A band-filling lower bound for the Hubbard model on the cubic lattice of linked octahedra at n = 1

Spin-½ electrons move on an infinite three-dimensional lattice with sites A, B, C, D, E and F in each cell. Each cell's bonds, with the far end's cell offset in brackets, are of two types:
  α: A–B, A–C, A–E, A–F, B–C, B–D, B–F, C–D, C–E, D–E, D–F, E–F
  β: A–D(1,0,0), B–E(0,1,0), C–F(0,0,1)
Each site has five bonds.

  H = −Σ_bonds t T_ij + Σ_sites U d_i,

with T_ij = Σ_σ (c†_iσ c_jσ + h.c.), n_i = n_i↑ + n_i↓ and d_i = n_i↑ n_i↓. Here t = 1 and U = 8. There is n = 1 electron per site, and e is the ground-state energy per site. How well does Pauli's principle for the Hubbard operators bound e?

Bounds are rounded outwards (lower ones down, upper ones up). Gaps and percentages come from the printed numbers.

All sites are equivalent, so a ground state averaged over lattice symmetries and spin rotations has ⟨n_iσ⟩ = 1/2. Split c_σ into ξ_σ = c_σ(1 − n_−σ) and η_σ = c_σ n_−σ. Their mean anticommutators are 1/2 and 1/2, with no cross term. On a site Σ_σ η†η = 2d and ξ†η = 0, so for any μ and λ, H − μN is a quadratic form in (ξ, η). Each level ε of the hopping matrix gives it the block [[ε − μ, ε − λ], [ε − λ, ε − μ + 4]]. Since 0 ≤ A†A ≤ {A, A†} for any sum A of these operators, the matching block of occupations lies between 0 and diag(1/2, 1/2). Its least energy f is the sum of the negative eigenvalues of that diagonal matrix times the form's block. They solve E² − τE + D = 0, with τ the product's trace and D its determinant. With both spins,
  e ≥ μ + 2 avg f(ε),
where avg is the mean over the levels.

Let w sum the products of t over the walks of j steps from A to each site. By j:
    1: 1 on B, C, E, F, D(1,0,0). Σw² = 5.
    2: 5 on A; 4 on D; 2 on B, C, E, F; 1 on B(0,−1,0), C(0,0,−1), F(0,0,1), E(0,1,0), B(1,0,0), C(1,0,0), E(1,0,0), F(1,0,0). Σw² = 65.
    3: 14 on 4 sites; 9 on D(1,0,0); 8 on A, D; 4 on A(−1,0,0), A(1,0,0); 2 on 8 sites; 1 on 20 sites. Σw² = 1077.
    4: 65 on A; 60 on D; 46 on 4 sites; 18 on 8 sites; 16 on D(1,0,0); 8 on A(−1,0,0), A(1,0,0); 4 on 25 sites; 2 on 8 sites; 1 on 24 sites. Σw² = 19721.
    5: 235 on 4 sites; 200 on A; 192 on D; 137 on D(1,0,0); 76 on A(−1,0,0), A(1,0,0); 62 on 8 sites; 32 on 4 sites; 31 on 12 sites; 23 on 4 sites; 16 on 9 sites; 8 on 5 sites; 5 on 24 sites; 4 on 16 sites; 2 on 8 sites; 1 on 32 sites. Σw² = 380125.
    6: 1077 on A; 1016 on D; 924 on 4 sites; 448 on D(1,0,0); 360 on 8 sites; 256 on A(−1,0,0), A(1,0,0); 148 on 4 sites; 146 on 8 sites; 144 on 4 sites; 129 on 8 sites; 92 on D(2,0,0); 84 on 4 sites; 70 on 4 sites; 64 on D(−1,0,0); 41 on 16 sites; 39 on 8 sites; 22 on 8 sites; 16 on 10 sites; 12 on 8 sites; 10 on 16 sites; 8 on 4 sites; 6 on 12 sites; 5 on 8 sites; 4 on 24 sites; 2 on 8 sites; 1 on 40 sites. Σw² = 7560057.
The moment M_j = avg ε^j is (−1)^j w at the start, and M_2j = Σw². These and longer walks give M_1 = 0, M_2 = 5, M_3 = −8, M_4 = 65, M_5 = −200, M_6 = 1077, M_7 = −4144 and M_8 = 19721.

A site's |t| add up to 5, so x = ε/5 lies in [−1, 1], and any polynomial p(x) ≤ f there gives a bound. It suffices that p ≤ 0, p ≤ τ and p² − τp + D ≥ 0, which exact root isolation confirms. The mean of x^j is M_j/5^j.
  μ = 2.5, λ = 0: τ = ε − 0.5, D = −0.25ε − 0.9375, p = −2.083x² + 2.5x − 1.334, and 2.5 + 2(−1.334 − 2.083 × 0.2) gives e ≥ −1.0012.
  μ = 2.1, λ = 0.2: τ = ε − 0.1, D = 0.05ε − 1.0075, p = 0.93x⁴ − 0.111x³ − 2.594x² + 2.703x − 1.08, and 2.1 + 2(−1.08 − 2.594 × 0.2 − 0.111 × (−0.064) + 0.93 × 0.104) gives e ≥ −0.8900.
  μ = 2.3, λ = 0.2: τ = ε − 0.3, D = −0.05ε − 0.9875, p = −1.438x⁶ − 0.128x⁵ + 2.579x⁴ − 0.118x³ − 3.006x² + 2.728x − 1.158, and 2.3 + 2(−1.158 − 3.006 × 0.2 − 0.118 × (−0.064) + 2.579 × 0.104 − 0.128 × (−0.064) − 1.438 × 0.068928) gives e ≥ −0.8488.
For the last, with each entry rounded from its exact value:
ε | τ | D | roots | f | p
−5 | −5.300 | −0.738 | −5.436, 0.136 | −5.436 | −5.505
−3.75 | −4.050 | −0.800 | −4.239, 0.189 | −4.239 | −4.255
−2.5 | −2.800 | −0.863 | −3.080, 0.280 | −3.080 | −3.116
−1.25 | −1.550 | −0.925 | −2.010, 0.460 | −2.010 | −2.016
0 | −0.300 | −0.988 | −1.155, 0.855 | −1.155 | −1.158
1.25 | 0.950 | −1.050 | −0.654, 1.604 | −0.654 | −0.656
2.5 | 2.200 | −1.113 | −0.424, 2.624 | −0.424 | −0.426
3.75 | 3.450 | −1.175 | −0.312, 3.762 | −0.312 | −0.323
5 | 4.700 | −1.238 | −0.250, 4.950 | −0.250 | −0.541

Upper bounds come from trial states. Uncorrelated sites, filled at random so as to minimize just the on-site terms, have energy 0. A Hartree–Fock state in a doubled cell (local spins up to 0.45, hardly any net spin) gives e ≤ −0.4610. Separate rods holding 13/15 of the bonds, in matrix-product states of bond dimension 50, give e ≤ −0.4538. A gap is the distance from a lower bound to −0.4610, relative to the energy 0.4610 gained over the uncorrelated sites.

Higher degrees use longer walks:
highest degree allowed | μ | λ | lower bound | gap | seconds
2 | 2.5 | 0 | −1.0012 | 117% | 0.3
4 | 2.1 | 0.2 | −0.8900 | 93% | 0.2
6 | 2.3 | 0.2 | −0.8488 | 84% | 0.3
8 | 2.47 | 0.25 | −0.8429 | 83% | 0.3
12 | 2.48 | 0.24 | −0.8418 | 83% | 0.4
16 | 1.88 | 0.24 | −0.8417 | 83% | 2
24 | 2.02 | 0.24 | −0.8417 | 83% | 3

Bounding the two parts of H separately gives −1.7724 for the free band (at degree 24) and 0 for the on-site term, a gap of 284%. The table's last row closes 71% of that. With λ = μ, so that no multiple of ξ†η = 0 is added to H − μ Σ c†c, degree 24 gives −1.2161 in place of −0.8417.

Anderson's bound instead spreads one cell of H − μN over equivalent terms of an operator h on the sites A000 B000 C000 D000 E000 F001, numbered from 1, and takes its lowest level over all particle numbers. Sites are named by position, so B100 is site B of cell (1,0,0). The best weights, at μ = 3.87, round to
  h = −2.78(T_12 + T_15 + T_24 + T_45)/4 − 9.22(T_13 + T_23 + T_34 + T_35)/4 − 3 T_36 + 12.12(d_1 + d_2 + d_4 + d_5)/4 + 30.94 d_3 + 4.94 d_6 − 6.37(n_1 + n_2 + n_4 + n_5)/4 − 15.31 n_3 − 1.54 n_6.
With 0, 1, 2, … electrons the lowest levels are about 0.00, −17.36, −23.67, −25.38, −26.70, −28.01, −28.114, −27.60, −26.45, −24.14, −21.40, −15.93, 1.56. The proved minimum gives e ≥ [−28.1136 + 3.87 × 6]/6 = −0.8156. A separate certificate, not shown, has less rounded coefficients, and its own minimum over all particle numbers gives −0.8154.
Below, U varies, and new upper bounds are from mean-field states.
U | separate parts | degree 24 | cluster | upper bound
2 | −1.7724 | −1.3879 | −1.6449 | −1.2589
4 | −1.7724 | −1.1448 | −1.2985 | −0.7994
8 | −1.7724 | −0.8417 | −0.8154 | −0.4610
16 | −1.7724 | −0.5357 | −0.4059 | −0.2437
32 | −1.7724 | −0.2983 | −0.1889 | −0.1238
The cluster beats the degree-24 bound at U = 8, 16 and 32.

Result: −0.8154 ≤ e ≤ −0.4610, a gap of 77%. The lower bound comes from the separate certificate for the cluster.